Testing a 2-RDM bound against second-order perturbation theory: 6 electrons in 5 orbitals of formyl cyanide with its C2–C3 bond stretched to 1.65 Å

Formyl cyanide (C₂HNO, SMILES O=CC#N, with its heavy atoms numbered from the left), with its C2–C3 bond stretched from 1.45 to 1.65 Å. Bond lengths in Å: C3–N 1.14. We keep 6 electrons in 5 localized RHF/6-31G orbitals, and freeze the other 22. Filled in the mean field: 1 = σ(C2–C3), 2 = sp(N), 3 = π(C3–N). Empty: 4 = σ*(C2–C3), 5 = π*(C3–N).

H = Σ h_pq E_pq + ½ Σ (pq|rs)(E_pq E_rs − δ_qr E_ps), where E_pq = a_p†a_q + b_p†b_q, and a and b annihilate up and down electrons. Our bounds are for this finite model, defined by these rounded integrals, with h_pq = h_qp, (pq|rs) = (qp|rs) = (rs|pq) and all others zero. Repulsion integrals under 2 were replaced by their mean field. All energies are in millihartree.
h11 = −2644, h22 = −2818, h33 = −2676, h44 = −1758, h55 = −2363, h12 = 36, h14 = 273, h24 = 43, h34 = 2, h35 = 136, h45 = −3
(11|11) = 646, (11|22) = 240, (11|33) = 366, (11|44) = 603, (11|55) = 409, (22|22) = 769, (22|33) = 485, (22|44) = 227, (22|55) = 504, (33|33) = 522, (33|44) = 338, (33|55) = 530, (44|44) = 625, (44|55) = 377, (55|55) = 563
(13|13) = 21, (14|14) = 152, (15|15) = 34, (23|23) = 43, (24|24) = 4, (25|25) = 58, (34|34) = 12, (35|35) = 161, (45|45) = 23
(11|12) = 7, (11|14) = −27, (11|24) = 15, (11|35) = 115, (11|45) = −2, (22|12) = −6, (22|14) = −45, (22|24) = −37, (22|35) = −175, (33|12) = −7, (33|14) = −85, (33|24) = −14, (33|34) = −2, (33|35) = −36, (44|12) = 9, (44|14) = 26, (44|24) = 17, (44|35) = 102, (55|12) = −7, (55|14) = −100, (55|24) = −14, (55|34) = −2, (55|35) = −23
(12|14) = 8, (13|15) = 26, (13|23) = −3, (13|25) = −4, (13|34) = −15, (13|45) = −20, (14|24) = 8, (14|35) = −37, (15|23) = 2, (15|25) = −12, (15|34) = −19, (15|45) = −26, (23|25) = −47, (23|45) = 3, (24|35) = 15, (25|34) = 5, (25|45) = 5, (34|45) = 16

To see why a bound on the energy E of the lowest singlet is loose, we weaken the correlation. Let F = Σ ε_p n_p, where ε is the diagonal of the Fock matrix, and replace H by F + λ(H − F). Does the bound get the energy right to second order in λ, and which conditions make it do so? The variational 2-RDM (two-electron reduced density matrix) lower bound, or bootstrap, is a semidefinite program. Its unknowns are the one- and two-body moments (expectation values), and it minimizes ⟨H⟩ under conditions that the true state meets. The moments that it finds, the minimizer, need not be those of any state. They can be taken real, and averaged over spin rotations. We start with the sum rules ⟨N⟩ = 6, ⟨E_pq N⟩ = 6⟨E_pq⟩ and ⟨S²⟩ = 0, and with ⟨O†O⟩ ≥ 0 for every O that removes two electrons (the P condition), adds two (Q) or moves one (G). At each step we try further conditions, shortlist them by their results, and from that list keep the cheapest that gains at least two thirds as much as the best, as λ → 0 when we aim at weak coupling and otherwise at λ = 1.

For orbital 1, say, α1 = a1†a1, β1 = b1†b1, α1′ = 1 − α1, n1 = E11, m1 = 2 − n1, S1 is its spin, and z1, s1 and d1 project on zero, single and double occupation. A configuration lists the number of electrons in each orbital. The upper bound comes from a trial state, here the lowest singlet eigenvector, at −10152.586. Its main configurations, with their weights rounded down, are 22200 95.5%, 22002 3.0%, 02220 0.85%, 12111 0.24%, 20202 0.14%, 02022 0.03%. Numbers are computed in floating point unless they are called proved. Proved bounds are rounded outwards. Unproved energies and gains can be off by 1 in their last digit, as we round them so that they add up. Working uses the printed numbers, an expectation value given without working uses the unrounded moments, and a 0 may be a small number rounded.

The ε_p = h_pp + Σ_i [2(pp|ii) − (pi|pi)], summed over filled i, are −807, −642, −516, 410 and 270. The mean-field determinant has ⟨H⟩ = −10103.
Second-order perturbation theory lowers the energy by λ² times the sum over excitations of a squared matrix element divided by the rise in F. That is 161²/1572 ≈ 16.49 for 33→55, 152²/2434 ≈ 9.49 for 11→44, 4(37² − (−37)·(−19) + 19²)/2003 ≈ 2.05 for 13→45, 58²/1824 ≈ 1.84 for 22→55, 34²/2154 ≈ 0.54 for 11→55, 4(15² − 15·5 + 5²)/1838 ≈ 0.38 for 23→45, 2·12²/1989 ≈ 0.14 for 12→55, 12²/1852 ≈ 0.08 for 33→44 and 0.07 for the rest, which add up to 31.08.

At λ = 1, ½ and ¼, the lowest singlet's energy less the determinant's, divided by λ², is −49.586, −38.166 and −34.251. The gaps that P, Q and G leave, divided by λ², are 2.218, 1.446 and 1.214. Their limit as λ → 0 comes from another semidefinite program, for the first- and second-order changes in the moments, and is 1.037. It isn't zero, so P, Q and G get even the second-order energy wrong.

Step 1. We aim at weak coupling, and look at λ = ¼, with the lowest eigenvector there as the trial state. We show a few of the moments, rounded, in units of 10⁻⁶. We mostly pick ones that differ a lot from the trial state's, or that a test below depends on.
moment | meaning | trial state | minimizer
d5 | π*(C3–N) doubly occupied | 916 | 951
z1 | σ(C2–C3) empty | 307 | 340
m1m3 | holes in σ(C2–C3) times holes in π(C3–N) | 75 | 253
n4n5 | electrons in σ*(C2–C3) times electrons in π*(C3–N) | 89 | 296
S1·S5 | spin correlation of σ(C2–C3) and π*(C3–N) | 18 | 26
S3·S5 | spin correlation of π(C3–N) and π*(C3–N) | −40 | −37
E41² | a pair from σ(C2–C3) to σ*(C2–C3) | −34076 | −35795
Against the trial state, the minimizer changes the terms of H that move no electrons by +0.078. Among the others, it saves most on moving a pair from σ(C2–C3) to σ*(C2–C3) (−0.065), then two electrons from σ(C2–C3) and π(C3–N) to σ*(C2–C3) and π*(C3–N) (−0.039), then a pair from π(C3–N) to π*(C3–N) (−0.036).
With K = n4 + n5 electrons excited, ⟨K(K − 1)⟩/⟨K⟩ would be 1 for double excitations alone. It is 1.00 in the trial state and 1.17 in the minimizer, whose excitations come in larger bunches.

To leading order, a double excitation's probability is the square of its amplitude, the moment that moves two electrons from given filled to given empty spin orbitals. So the sum of those squares, divided by half the number of excited electrons, should be at most 1 to that order. It is 0.999 in the trial state and 1.035 in the minimizer, which gets more amplitude than it pays for in excited electrons.

To find the numbered tests, we scan thousands of simple inequalities at the minimizer, and pick a few that it breaks, favouring short ones with a large estimated gain.

(1) The spin of π*(C3–N) can couple to σ(C2–C3) only while that holds one electron, and S1·S5 is −¾ in a singlet and ¼ in a triplet. So S1·S5 ≤ ¼ s1.
⟨¼ s1 − S1·S5⟩ = ¼(40) − 26 = −16, which is impossible. The trial state gives 2.5.

(2) The spin of π*(C3–N) can't pair fully with π(C3–N) and σ*(C2–C3) at once. They have spin j ≤ 1, and its product with a spin ½ is at least −(j + 1)/2. So S5·(S3 + S4) ≥ −s5.
⟨s5 + S3·S5 + S4·S5⟩ = 52 + (−37) + (−30) = −15, which is impossible. The trial state gives 1.

Erdahl's T1 condition is ⟨O†O + OO†⟩ ≥ 0 for any sum O of products of three annihilators. The three-body terms cancel. T2 is like T1, but for products of a creator followed by two annihilators. T2′ extends T2 by letting each of its two squares add its own single annihilators, on any of the same orbitals, to O. Braces limit O to some orbitals. Three sets in braces give the orbitals for each of O's three factors. Doublet or quartet limits O to that spin. We can ask that a few orbitals have a positive reduced density matrix, with only the electron numbers and spins that the other orbitals can complete. Its higher moments are new unknowns, shared with any other condition on those orbitals.
A condition's cost is its number of Lagrange multipliers: one for an equation or inequality, and r(r + 1)/2 for each spin block with r rows, which makes 1000 for P, Q and G.
Several candidates are chosen in advance, with each factor on all the filled or all the empty orbitals. They include two blocks of T2′ that we already expect, together, to get the second order right. To search for good orbitals for another condition, we estimate the gains of many choices at the λ that we look at, solve with up to three of the most promising, and list the best at that λ. Other candidates may just take the orbitals of a numbered test. In all we solve with 18 conditions, and list 12.
condition | cost | gap/λ² at 1 | at ½ | at ¼ | as λ → 0
density matrix of {1,5} | 15 | 2.203 | 1.385 | 1.129 | 0.974
(2) for every choice of orbitals | 30 | 2.210 | 1.392 | 1.125 | 0.966
T2′ on {1,5} | 81 | 2.203 | 1.389 | 1.134 | 0.978
T1 on {1,2,3}{4,5}{4,5} | 84 | 1.537 | 0.891 | 0.732 | 0.647
density matrix of {1,4,5} | 91 | 1.238 | 0.476 | 0.315 | 0.287
T2′ on {1,3}†{1}{4,5} | 146 | 1.478 | 0.940 | 0.790 | 0.705
T1 on {1,2,3}{1,2,3}{4,5} | 192 | 0.990 | 0.479 | 0.410 | 0.391
T2 on {4,5}†{1,2,3}{1,2,3} | 192 | 2.218 | 1.446 | 1.214 | 1.037
T2′ on {1,2,3}†{4,5}{4,5} | 259 | 1.012 | 0.353 | 0.164 | 0.057
T2′ on {4,5}†{1,2,3}{1,2,3} | 427 | 1.376 | 0.607 | 0.381 | 0.240
T2′ on {1,2,3}†{4,5}{4,5} plus T2′ on {4,5}†{1,2,3}{1,2,3} | 686 | 0.994 | 0.335 | 0.142 | 0.000
doublet T1 | 820 | 0.196 | 0.032 | 0.009 | 0.003
The cheapest that gets the second order right, to these digits, is T2′ on {1,2,3}†{4,5}{4,5} plus T2′ on {4,5}†{1,2,3}{1,2,3}. We keep the density matrix of {1,4,5}.

Step 2. We aim at weak coupling, and look at λ = ¼, with the lowest eigenvector there as the trial state.
moment | meaning | trial state | minimizer
z3 | π(C3–N) empty | 826 | 837
m3n4 | holes in π(C3–N) times electrons in σ*(C2–C3) | 99 | 195
n4n5 | electrons in σ*(C2–C3) times electrons in π*(C3–N) | 89 | 194
E23E31 | electrons from π(C3–N) to sp(N) and from σ(C2–C3) to π(C3–N) | −14 | −51
E41E42 | electrons from σ(C2–C3) to σ*(C2–C3) and from sp(N) to σ*(C2–C3) | −2071 | −5032

The ratio of squared amplitudes to excited pairs is now 1.015.

(3) The spin of π(C3–N) can't pair fully with σ(C2–C3) and π*(C3–N) at once. They have spin j ≤ 1. So S3·(S1 + S5) ≥ −s3.
⟨s3 + S1·S3 + S3·S5⟩ = 59 + (−30) + (−39) = −10, which is impossible. The trial state gives 5.7.

(4) This tests the amplitude for moving two electrons from π(C3–N) and σ*(C2–C3) to σ(C2–C3) and π*(C3–N) with the T2 operators u = E13a5, v = E23a5 and w = E45a5, writing (u,v) for ⟨u†v + vu†⟩.
(u,u) = ⟨m3 − ½ m1m3 + ½ m1n5 − ½ m3n5 − 2 S1·S3⟩ = 1734 − ½(147) + ½(207) − ½(3408) − 2(−30) = 120
(v,v) = ⟨m3 − ½ m2m3 + ½ m2n5 − ½ m3n5 − 2 S2·S3⟩ = 1734 − ½(47) + ½(334) − ½(3408) − 2(3) = 167.5
(w,w) = ⟨½ n4 + d5 − ½ n4n5⟩ = ½(706) + 921 − ½(194) = 1177
(u,v) = ⟨−½ E21n5 + E23E31⟩ = −½(127) + (−51) = −114.5
(u,w) = ⟨½ E13E54⟩ = ½(748) = 374
(v,w) = ⟨½ E23E54⟩ = ½(−115) = −57.5
For O = 4u + 2v − w, (O,O) = 16(120) + 4(167.5) + 1177 + 16(−114.5) − 8(374) − 4(−57.5) = −827, which is impossible. The trial state gives 1117. Mixing in 827/1944 ≈ 43% of the trial state would repair it, so alone it can close at most that much of the gap.

We solve with 15 conditions, and list 10.
condition | cost | gap/λ² at 1 | at ½ | at ¼ | as λ → 0
(4) alone | 1 | 1.106 | 0.426 | 0.278 | 0.267
(3) for every choice of orbitals | 30 | 1.238 | 0.466 | 0.313 | 0.286
density matrices of {1,2,3} and {1,2,4} | 182 | 0.897 | 0.262 | 0.150 | 0.113
T1 on {1,2,3}{1,2,3}{4,5} | 192 | 0.629 | 0.225 | 0.127 | 0.093
T2′ on {1,2,5}†{3}{2,5} | 231 | 1.188 | 0.430 | 0.255 | 0.220
T2′ on {3,5}†{3}{1,2,4} | 274 | 0.778 | 0.339 | 0.237 | 0.233
quartet T2 on {1,3,4,5} | 300 | 0.498 | 0.204 | 0.120 | 0.101
T2′ on {4,5}†{1,2,3}{1,2,3} | 427 | 0.774 | 0.196 | 0.080 | 0.030
T2′ on {1,2,3}†{4,5}{4,5} plus T2′ on {4,5}†{1,2,3}{1,2,3} | 686 | 0.670 | 0.182 | 0.069 | 0.000
T2 on {1,2,3}†{1,2,3}{4,5} | 837 | 0.489 | 0.097 | 0.031 | 0.012
The cheapest that gets the second order right, to these digits, is T2′ on {1,2,3}†{4,5}{4,5} plus T2′ on {4,5}†{1,2,3}{1,2,3}. We keep T1 on {1,2,3}{1,2,3}{4,5}.

Step 3. We aim at full strength, and look at λ = 1. The unit is now 10⁻⁴.
moment | meaning | trial state | minimizer
d5 | π*(C3–N) doubly occupied | 324 | 334
m1n5 | holes in σ(C2–C3) times electrons in π*(C3–N) | 52 | 77
n4n5 | electrons in σ*(C2–C3) times electrons in π*(C3–N) | 42 | 62
E13E54 | electrons from π(C3–N) to σ(C2–C3) and from σ*(C2–C3) to π*(C3–N) | 262 | 287
E51E43 | electrons from σ(C2–C3) to π*(C3–N) and from π(C3–N) to σ*(C2–C3) | 452 | 499
Against the trial state, the minimizer changes the terms of H that move no electrons by +1.19. Among the others, it saves most on moving two electrons from σ(C2–C3) and π(C3–N) to σ*(C2–C3) and π*(C3–N) (−0.52), then a pair from sp(N) to π*(C3–N) (−0.30), then a pair from π(C3–N) to π*(C3–N) (−0.26).

(5) This tests the amplitude for moving two electrons from π(C3–N) and σ*(C2–C3) to σ(C2–C3) and π*(C3–N) with the T2 operators u = b5†a3a5, v = b5†a1a4 and w = b4†a1a5.
(u,u) = ⟨α3α5β5′ + α3′α5′β5⟩ = ⟨½ n5 − d5 + ⅔ S3·S5⟩ = 10.8
(v,v) = ⟨α1α4β5′ + α1′α4′β5⟩ = ⟨½ n4 − ¼ m1n4 + ¼ m1n5 − ¼ n4n5 + ⅓ S1·S4 + ⅓ S1·S5 + ⅓ S4·S5⟩ = 6.7
(w,w) = ⟨α1β4′α5 + α1′β4α5′⟩ = ⟨½ n5 + ¼ m1n4 − ¼ m1n5 − ¼ n4n5 + ⅓ S1·S4 + ⅓ S1·S5 + ⅓ S4·S5⟩ = 404.2
(u,v) = ⟨a3†a5†a4a1⟩ = ⟨⅙ E31E54 − ⅙ E51E34⟩ = 6.1
(u,w) = ⟨−a1†b5†b4a3⟩ = ⟨−⅓ E13E54 − ⅙ E53E14⟩ = −70.2
(v,w) = ⟨−a5†b5†b4a4⟩ = ⟨−½ E54²⟩ = −22
For O = 6u − 2v + w, (O,O) = 36(10.8) + 4(6.7) + 404.2 − 24(6.1) + 12(−70.2) − 4(−22) = −81, which is impossible. The trial state gives 46. So alone it can close at most 81/127 ≈ 64% of the gap.

(6) This tests the amplitude for moving two electrons from π(C3–N) and σ*(C2–C3) to σ(C2–C3) and π*(C3–N) with the T1 operators u = a1a4b5, v = a2b4a5 and w = a3a4b4.
(u,u) = ⟨α1α4β5 + α1′α4′β5′⟩ = ⟨½ m1 − ¼ m1n4 − ¼ m1n5 + ¼ n4n5 + ⅓ S1·S4 − ⅓ S1·S5 − ⅓ S4·S5⟩ = ½(216) − ¼(391) − ¼(77) + ¼(62) + ⅓(−2) − ⅓(1) − ⅓(−17) ≈ 11.2
(v,v) = ⟨α2β4α5 + α2′β4′α5′⟩ = ⟨½ m2 − ¼ m2n4 − ¼ m2n5 + ¼ n4n5 − ⅓ S2·S4 + ⅓ S2·S5 − ⅓ S4·S5⟩ = ½(44) − ¼(20) − ¼(78) + ¼(62) − ⅓(−5) + ⅓(0) − ⅓(−17) ≈ 20.3
(w,w) = ⟨α3α4β4 + α3′α4′β4′⟩ = ⟨½ m3 + d4 − ½ m3n4⟩ = ½(647) + 92 − ½(48) = 391.5
(u,v) = 0
(u,w) = ⟨a1†b5†b4a3⟩ = ⟨⅓ E13E54 + ⅙ E53E14⟩ = ⅓(287) + ⅙(−153) ≈ 70
(v,w) = ⟨−a2†a5†a4a3⟩ = ⟨−⅙ E23E54 + ⅙ E53E24⟩ = −⅙(−40) + ⅙(63) ≈ 17.2
For O = 5u + v − w, (O,O) = 25(11.2) + 20.3 + 391.5 + 10(0) − 10(70) − 2(17.2) ≈ −43, which is impossible. The trial state gives 55.

We solve with 11 conditions, and list 8.
condition | cost | gap/λ² at 1 | at ½ | at ¼ | as λ → 0
(5) alone | 1 | 0.582 | 0.225 | 0.127 | 0.093
T1 on {4}{4,5}{1,2,3} | 51 | 0.591 | 0.225 | 0.127 | 0.093
T1 on {1,2,3}{4,5}{4,5} | 84 | 0.561 | 0.222 | 0.127 | 0.093
T2′ on {1,2,3}†{4,5}{4,5} | 259 | 0.535 | 0.140 | 0.051 | 0.008
density matrices of {1,2,3}, {1,2,4} and {1,3,4} | 273 | 0.526 | 0.149 | 0.051 | 0.022
T2′ on {4,5}†{1,2,3}{1,2,3} | 427 | 0.578 | 0.150 | 0.057 | 0.013
density matrix of {1,3,4,5} | 475 | 0.117 | 0.024 | 0.006 | 0.000
T1 on {1,4}{2,3,5}{1,2,3,4,5} | 510 | 0.342 | 0.166 | 0.087 | 0.053
The cheapest that gets the second order right, to these digits, is the density matrix of {1,3,4,5}. We keep the density matrix of {1,3,4,5}.

At λ = 1 the gap is now 0.117, and the error in the second-order energy has gone from 1.037 to 0.000. Leaving out each addition in turn would lose 0.000, 0.000 and 0.512 at λ = 1. For comparison, P, Q and G would leave 0.196 with all of T1 at a cost of 875, or 0.009 with all of T2′ at a cost of 10455.

For the conditions that we kept, the Lagrange multipliers write H as a constant plus terms with nonnegative expectation values (a sum-of-squares certificate, too long to print). Rounding them and the trial state, checking in exact arithmetic and rounding the result outwards proves −10152.704 ≤ E ≤ −10152.585.
Evaluating the certificate in the trial state shows where the remaining gap is, rounded so as to add up: 0.006 in P, 0.023 in Q, 0.041 in G, 0.008 in the density matrix of {1,4,5}, 0.003 in T1 on {1,2,3}{1,2,3}{4,5} and 0.036 in the density matrix of {1,3,4,5}.